Building the Kantorovich potential of seven electrons on 13 sites of a kagome lattice

A finite lattice model has seven electrons, at most one per site. Along two unit vectors at 60°, the sites are A (3,0), B (0,1), C (1,1), D (2,1), E (3,1), F (4,1), G (1,2), H (3,2), J (0,3), K (1,3), L (2,3), M (3,3), P (1,4):

       A
  B C D E F
     G   H
    J K L M
       P

The gate-screened pair energy 120(1/r − 1/√(r² + 16)) is rounded to w = 91, 42, 33, 20, 16, 12, 11, 9, 7 at squared distances r² = 1, 3, 4, 7, 9, 12, 13, 16, 19. The mean occupations are ρ = A 0.4, B 0.2, C 0.6, D 0.8, E 0.6, F 0.4, G 0.8, H 0.6, J 0.4, K 0.8, L 0.6, M 0.4, P 0.4. A plan is a mixture of configurations (lists of occupied sites) with these means, and V is the least mean repulsion of any plan. No quantum state with these occupations has less.

The pair energies are
   B  C  D  E  F  G  H  J  K  L  M  P
A 20 42 91 91 42 33 33 16 20 20 16 12
B    91 33 16  9 42 11 33 20 12  7 11
C       91 33 16 91 20 42 33 20 12 16
D          91 33 91 42 33 42 33 20 20
E             91 42 91 20 33 42 33 20
F                20 91 12 20 33 42 16
G                   33 91 91 42 20 33
H                      20 42 91 91 33
J                         91 33 16 42
K                            91 33 91
L                               91 91
M                                  42

Given any potential u on the sites, call a configuration's repulsion minus its sum of u its net energy. If c is the lowest of the 1716 net energies, averaging gives V ≥ c + Σ u_i ρ_i. Start from u = 0. The lowest configuration is ABCFJMP, so V ≥ c = 555.

If every lowest configuration has at most k electrons in a set S, but ρ(S) > k, raising u on S by δ gains δ(ρ(S) − k), until a fuller configuration ties. Each step scans many sets for an S with a large gain. It lists the configurations that are lowest, then one that ties with them soonest and its present net energy.
1. S = CDEGHKL has ρ = 4.8 but gets 1 from ABCFJMP. ABCFKMP has 2 there, at 611, so δ = 56. Now u = (0, 0, 56, 56, 56, 0, 56, 56, 0, 56, 56, 0, 0), c = 499, V ≥ 767.8.
2. S = DEGHKL has ρ = 4.2 but gets at most 1 from ABCFJMP, ABCFKMP. BCEFKMP has 2 there, at 685 − 56 − 56 − 56 = 517, so δ = 18. Now u = (0, 0, 56, 74, 74, 0, 74, 74, 0, 74, 74, 0, 0), c = 481, V ≥ 825.4.
3. S = ACDEFGHJKLMP has ρ = 6.8 but gets 6 from ABCFKMP, BCEFKMP. ACEHJMP has 7 there, at 741 − 56 − 74 − 74 = 537, so δ = 56. Now u = (56, 0, 112, 130, 130, 56, 130, 130, 56, 130, 130, 56, 56), c = 145, V ≥ 870.2.
4. S = DEGHKL has ρ = 4.2 but gets at most 2 from ABCFKMP, ACEHJMP, ACFGKMP, ACFHJLP, ACFJKLM, BCEFKMP, CDEFJMP. ACEHJKM has 3 there, at 828 − 56 − 112 − 130 − 130 − 56 − 130 − 56 = 158, so δ = 13. Now u = (56, 0, 112, 143, 143, 56, 143, 143, 56, 143, 143, 56, 56), c = 119, V ≥ 898.8.
5. S = ADEFGHJKLMP has ρ = 6.2 but gets at most 6 from 18 configurations. ADFGJLM has 7 there, at 828 − 56 − 143 − 56 − 143 − 56 − 143 − 56 = 175, so δ = 56. Now u = (112, 0, 112, 199, 199, 112, 199, 199, 112, 199, 199, 112, 112), c = −217, V ≥ 910.
6. S = DEGHKL has ρ = 4.2 but gets at most 3 from 24 configurations. ACEHJKL has 4 there, at 924 − 112 − 112 − 199 − 199 − 112 − 199 − 199 = −208, so δ = 9. Now u = (112, 0, 112, 208, 208, 112, 208, 208, 112, 208, 208, 112, 112), c = −244, V ≥ 920.8.
7. S = CDG has ρ = 2.2 but gets at most 2 from 24 configurations. CDFGHLP has 3 there, at 956 − 112 − 208 − 112 − 208 − 208 − 208 − 112 = −212, so δ = 32. Now u = (112, 0, 144, 240, 208, 112, 240, 208, 112, 208, 208, 112, 112), c = −308, V ≥ 927.2.
8. S = BCDGJK has ρ = 3.6 but gets at most 3 from 18 configurations. CDEHJKM has 4 there, at 929 − 144 − 240 − 208 − 208 − 112 − 208 − 112 = −303, so δ = 5. Now u = (112, 5, 149, 245, 208, 112, 245, 208, 117, 213, 208, 112, 112), c = −323, V ≥ 930.2.
9. S = ABCDEG has ρ = 3.4 but gets at most 3 from 19 configurations. ACEGKLM has 4 there, at 929 − 112 − 149 − 208 − 245 − 213 − 208 − 112 = −318, so δ = 5. Now u = (117, 10, 154, 250, 213, 112, 250, 208, 117, 213, 208, 112, 112), c = −338, V ≥ 932.2.
10. S = BGJK has ρ = 2.2 but gets at most 2 from 18 configurations. BDEGHKM has 3 there, at 924 − 10 − 250 − 213 − 250 − 208 − 213 − 112 = −332, so δ = 6. Now u = (117, 16, 154, 250, 213, 112, 256, 208, 123, 219, 208, 112, 112), c = −350, V ≥ 933.4.
11. S = CDGJKLP has ρ = 4.4 but gets at most 4 from ACEGKLM, ACFGHKL, ACFGHKP, ACFGKLM, ADFGJLM, ADFGKLM, ADFGKMP, ADGHJMP, BDEGHKM, CDEHJKM, CEFGKMP, DEFGJMP, DEFGKMP, DEGHJMP. CDEFJKL has 5 there, at 933 − 154 − 250 − 213 − 112 − 123 − 219 − 208 = −346, so δ = 4. Now u = (117, 16, 158, 254, 213, 112, 260, 208, 127, 223, 212, 112, 116), c = −366, V ≥ 935.
12. S = ADEHKLP has ρ = 4.2 but gets at most 4 from 17 configurations. CDEHJLP has 5 there, at 924 − 158 − 254 − 213 − 208 − 127 − 212 − 116 = −364, so δ = 2. Now u = (119, 16, 158, 256, 215, 112, 260, 210, 127, 225, 214, 112, 118), c = −374, V ≥ 935.4.
13. S = B has ρ = 0.2 but gets none from ACEGKLM, ACFGHKL, ACFGHKP, ADFGKLM, ADFGKMP, ADGHJMP, CDEFJKL, CDEHJKM, CDEHJLP, CDEJKLM, CDFGHKP, DEFGKMP, DEGHJMP. BDEGKLM has 1 there, at 925 − 16 − 256 − 215 − 260 − 225 − 214 − 112 = −373, so δ = 1. Now u = (119, 17, 158, 256, 215, 112, 260, 210, 127, 225, 214, 112, 118), c = −374, V ≥ 935.6.

No set is short now, yet the lowest configurations still can't be mixed into ρ. Maximizing over all potentials at once, a linear program, gives u = (120, 17, 167, 266, 215, 102, 273, 203, 129, 217, 205, 100, 105), c = −368 and V ≥ 936.6. Its lowest configurations do yield a plan, which attains that bound:
probability | configuration | repulsion | sum of u
0.2 | ACEGKLM | 929 | 1297
0.2 | ADGHJMP | 828 | 1196
0.2 | BDEFGKL | 927 | 1295
0.2 | CDEHJKL | 1034 | 1402
0.2 | CDFGHKP | 965 | 1333
Hence V = 0.2·929 + 0.2·828 + 0.2·927 + 0.2·1034 + 0.2·965 = 936.6, which is 138.8 below the mean field, Σ_{i<j} w_ij ρ_i ρ_j = 1075.4. Relative to that 138.8, the gap was 275% initially, 48% after step 3, 6.8% after step 7, 2.3% after step 10 and 0.72% after step 13.

Other starting points would have given:
trial potential | u, rounded | lowest | V ≥ | gap
the Hartree potential Σ_{j≠i} w_ij ρ_j | 265, 186, 285, 346, 338, 244, 358, 324, 282, 332, 334, 242, 258 | ABEGJMP | 878 | 42%
the Fermi–Amaldi potential, 6/7 of Σ_{j≠i} w_ij ρ_j | 227, 159, 244, 297, 289, 209, 307, 278, 242, 284, 286, 208, 221 | ABFGJMP | 845.2 | 66%
the potential of ρ less the one unit of charge nearest the site (its own first) | 211, 123, 249, 328, 301, 189, 339, 288, 227, 314, 298, 188, 204 | ACEGHKP, CDEFJKL | 925.6 | 7.9%